Weighted clusters for the spin-1 Heisenberg model on a five-coordinated hexagonal net, J = (0.5, −1, −0.6)

Spins 1 sit on an infinite five-coordinated hexagonal net. Its 3D cell has six sites (A1 to A6), and A2(1,1,0) is A2 shifted by (1,1,0) cells. Each cell's 15 bonds form three symmetry classes:
class 1, J₁ = 0.5: A1–A2(1,1,0), A1–A5(0,−1,0), A2–A6(1,0,−1), A3–A4(−1,−1,0), A3–A6(0,1,0), A4–A5(−1,0,−1) (making chains)
class 2, J₂ = −1: A1–A2, A1–A5, A2–A6(0,0,−1), A3–A4, A3–A6, A4–A5(0,0,−1) (making chains)
class 3, J₃ = −0.6: A1–A3, A2–A4, A5–A6 (making dimers)
H = Σ J Sᵢ·Sⱼ counts each bond once, with ħ = 1. Bound the ground-state energy per site, e.

Bounds are rounded outwards (lower ones down, upper ones up). Gaps and percentages come from the printed numbers.

Let c₁, c₂, c₃ be the means of ⟨S·S⟩ over each class. Then e = 0.5 c₁ − c₂ − 0.3 c₃. Adding angular momenta shows −c₂ ≥ −1 on a bond, −c₃ ≥ −1 on a bond and 2c₁ ≥ −3 on a two-arm star (A1, A5(0,−1,0), A2(1,1,0)). Multiplying by 1, 0.3 and 0.25 and summing gives e ≥ −2.0500.

Any state bounds e from above. These repeat a unit along the given cell vectors, perhaps with commuting or disjoint gates on top, so that interval arithmetic can evaluate them on the infinite lattice.
optimized unit | repeated by | e ≤
18 unentangled spins | (2,1,0) (1,2,0) (0,0,1) | −1.6093
18 spins with 45 commuting gates exp(−iθSᶻSᶻ), one a bond, in local axes | (2,1,0) (1,2,0) (0,0,1) | −1.6396
one 10-site and one 8-site cluster | (2,1,0) (1,2,0) (0,0,1) | −1.6256
one 10-site and one 8-site cluster joined by six 3-site gates | (2,1,0) (1,2,0) (0,0,1) | −1.6364

For Anderson's cluster bound, spread one cell's total couplings, 3 for c₁, −6 for c₂ and −1.8 for c₃, over the matching terms in a cluster, to make an operator W. Averaged over its symmetry copies, ⟨W⟩ = 6e in the ground state, so e ≥ λ/6 for its lowest eigenvalue λ. The weights can be tuned, and other terms added with weights that cancel over equivalent places, since neither changes that average. These are four of 28 clusters tried with tuned weights, each the best trade-off of bound and simplicity in its size range, except III, picked as a weaker contrast:
I, A1 with its five neighbours: A1, A3, A2, A5, A5(0,−1,0), A2(1,1,0)
II, a hexagon with two of its 18 neighbours: A1, A2, A6(1,0,−1), A2(1,0,0), A1(0,−1,0), A5(0,−1,0), A3, A4
III, a hexagon with two of its 16 neighbours: A1, A3, A6, A3(0,−1,0), A1(0,−1,0), A5(0,−1,0), A5, A6(0,−1,0)
IV, a hexagon with four of its 18 neighbours: A1, A2, A6(1,0,−1), A2(1,0,0), A1(0,−1,0), A5(0,−1,0), A3, A4, A3(0,−1,0), A4(1,0,0)

The table has certified lower bounds on e, with the number of free weights in brackets. The gap is from a row's best bound to the best trial state's energy, relative to that energy's magnitude, 1.6396.
cluster | sites | bonds by class | equal weights | tuned weights | added pair terms | added four-site terms | gap | seconds
I | 6 | 2+2+1 | −1.9531 | none free | none free | none free | 19% | <0.1
II | 8 | 3+4+2 | −1.8438 | −1.8010 (3) | −1.7971 (8) | none free | 9.6% | 0.6
III | 8 | 2+4+4 | −2.0214 | none free | −1.9981 (2) | none free | 22% | 0.2
IV | 10 | 3+4+4 | −1.8211 | −1.7862 (4) | −1.7838 (16) | not run | 8.8% | 28
On IV, tuned weights close 19% of the gap from −1.8211 and added pair terms 1.3%. The 6 sites of I beat the 8 of III by 0.045.

Number the sites of IV from 1 to 10. Each row's terms share its weight evenly.
for | terms | equal weight | mean in a ground state of that W | tuned weight
c₁ | 1–6, 2–3 | 2 | −1.398 | 1.9
c₁ | 4–5 | 1 | −1.302 | 1.1
c₂ | 1–2 | −1.5 | 0.840 | −1.9
c₂ | 3–4, 5–6 | −3 | 0.811 | −4.1
c₂ | 7–8 | −1.5 | 0.998 | 0
c₃ | 1–7, 2–8 | −0.9 | 0.887 | −0.9
c₃ | 4–10, 5–9 | −0.9 | 0.933 | −0.9
Equal weights let c₂ be 0.811 on 3–4 but 0.998 on the equivalent 7–8. Tuning gives these two terms the weights −2.1 and 0, and both means become 0.877 in a mixture of the tuned W's lowest states. For total Sᶻ = 0, 1, 2, 3, 4, W's lowest levels are −10.7181, −10.7181, −10.6997, −10.5861, −10.3801, and no other sector goes below the least of them. With these rounded weights, interval Cholesky factorization proves W ≥ −10.7181, so e ≥ −1.7864. The table's −1.7862 comes from a separate certificate, with the weights tuned to seven decimals.

That optimum still tells apart operators that the lattice makes equivalent. Added terms equalize the set below, the best of up to four tried, using one of the twelve further free weights.
added terms | mean beforehand | weight
S·S on 1–5, 2–4 | −0.617 | 0.07
S·S on 7–9, 8–10 | −0.904 | −0.07
The seven earlier weights are now 1.95, 1.05, −2.09, −4.02, 0.11, −1.02, −0.78. With this rounding, W ≥ −10.7039, so e ≥ −1.7840, a gain of 0.0024. The table's −1.7838 comes from a separate certificate, with all 16 free weights tuned to seven decimals.

The best lower bound is the table's entry for IV with added pair terms, whose certificate isn't printed. So −1.7838 ≤ e ≤ −1.6396, which is 0.0303 to 0.1745 below the unentangled state's −1.6093.
uncertified mean | optimum of cluster IV | best trial state | difference × coefficient in e
c₁ | −1.2567 | −0.8363 | 0.2102
c₂ | 0.8763 | 0.9396 | −0.0633
c₃ | 0.9303 | 0.9395 | −0.0028
The last column adds up to 0.1441, which differs from cluster IV's gap of 0.1442 owing to rounding.

Retuning cluster II, without added terms, at other values of J₃ gives these bounds, beside its uncertified means:
J₃ | e ≥ | c₁ | c₂ | c₃
−1.2 | −2.0926 | −1.25 | 0.88 | 0.98
−1 | −1.9945 | −1.25 | 0.88 | 0.98
−0.8 | −1.8972 | −1.27 | 0.88 | 0.97
−0.4 | −1.7072 | −1.31 | 0.87 | 0.92
−0.2 | −1.6201 | −1.36 | 0.86 | 0.80
0.2 | −1.6326 | −1.34 | 0.86 | −1.02
Used as a trial state at another J₃, the original ground state has energy e + (0.5 c₃)(J₃ + 0.6), which can't be below that row's bound. Since e ≤ −1.6396, J₃ = −0.2 gives c₃ ≥ (−1.6201 + 1.6396)/0.2 ≥ 0.097.